Diffusion coefficient of a generalized exclusion process with up to 3 particles a site

Each site of an infinite chain holds 0 to 3 particles. Strings of adjacent sites change at these rates:
10 ⇌ 01: 4 both ways
11 ⇌ 02: 4 both ways
12 ⇌ 03: 1/2 forward, 1 back
20 ⇌ 11: 4 both ways
21 ⇌ 12: 3 both ways
22 ⇌ 13: 1 forward, 2 back
30 ⇌ 21: 1 forward, 1/2 back
31 ⇌ 22: 2 forward, 1 back
32 ⇌ 23: 1 both ways
In equilibrium the sites are independent, and 0, 1, 2, 3 have probabilities 54/79, 18/79, 6/79, 1/79. Particles are conserved, so there is no gap: if nothing else is conserved, hydrodynamics predicts that a wave of small wave number k relaxes at the rate Dk². Bound the Green–Kubo coefficient D.

Bounds are rounded outwards (lower ones down, upper ones up). Percentages come from the printed bounds, and the one after “at least” is rounded down.

The density is 33/79, and the particle number's variance per site is χ = 2940/6241. By the Varadhan–Spohn formula, Dχ is the infimum of ΣPc(d + δG)². The sum is over the forward moves, of probability P, rate c and particle displacement d, and δG is the change in any weighted count G of local patterns. G = 0 gives Dχ ≤ (972/6241)(4) + (324/6241)(4) + (108/6241)(1/2) + (324/6241)(4) + (108/6241)(3) + (36/6241) + (54/6241) + (18/6241)(2) + (6/6241) = 6990/6241, so D ≤ 233/98.

Upper bounds. Let N count a pattern, with * for any site. Scaling one count optimally removes b²/A, where b = ΣPc·d·δG and A = ΣPc·δG². For G = N(12) − N(21), the flux Pc splits by (d, δG) as (1, −1): 0.13164, (1, 0): 0.82573, (1, 1): 0.13383, (1, 2): 0.028806. The distinct gains from a pattern of up to 2 sites that contains no 0, alone or less its mirror image:
G | b | A | D ≤
N(12) | 0.02990 | 0.1716 | 2.367
N(13) | 0.009529 | 0.02324 | 2.370
N(23) | 0.002957 | 0.005504 | 2.375
N(12) − N(21) | 0.05980 | 0.3807 | 2.358
N(13) − N(31) | 0.01906 | 0.04111 | 2.359
N(23) − N(32) | 0.005914 | 0.01261 | 2.372
Together, N(12) − N(21), N(13) − N(31) and N(23) − N(32) have A = [[0.38070,−0.0067739,0.0052267], [−0.0067739,0.041112,−0.0084209], [0.0052267,−0.0084209,0.012613]] and b = (0.059801, 0.019057, 0.0059143). The weights −A⁻¹b = (−0.157, −0.663, −0.846) remove b·A⁻¹b, and give D ≤ 2.321.

Lower bounds. Take other reversible rates a, of either sign, on the same moves, such that forward minus backward rates in a window equal h(window less its last site) − h(window less its first). Then ΣPa·δG = 0 for every G, and Cauchy–Schwarz gives Dχ ≥ (ΣPad)²/Σ(Pa²/c).
With each rule padded to 2 sites, take a = 10 for 10→01, 12 for 11→02, 3 for 12→03, 12 for 20→11, 5 for 21→12, −2 for 22→13, 6 for 30→21, −4 for 31→22, −6 for 32→23. Then h = 10[1] + 12[2] + 6[3], where brackets test a pattern. So Dχ ≥ (18504/6241)²/(52920/6241), and D ≥ 2.200.

Optimizing over all patterns, or all such rates, within a window:
sites | independent choices of a | D ≥ | D ≤ | seconds
2 | 3 | 2.201 | 2.321 | <0.01
3 | 3 | 2.201 | 2.311 | 0.07
4 | 24 | 2.291 | 2.309 | 1
5 | 78 | 2.295 | – | 1

So 2.295 ≤ D ≤ 2.309, a width of 0.61% of the upper bound. The uncorrelated estimate G = 0 is too high by at least 2.9%. With the same rates at other densities (a on 4 sites, G on 3):
density | bound from G = 0 | D ≥ | D ≤
1569/40879 | 3.723 | 3.720 | 3.721
201/1639 | 3.262 | 3.248 | 3.251
9/7 | 1.424 | 1.204 | 1.246
123/53 | 1.010 | 0.9034 | 0.9135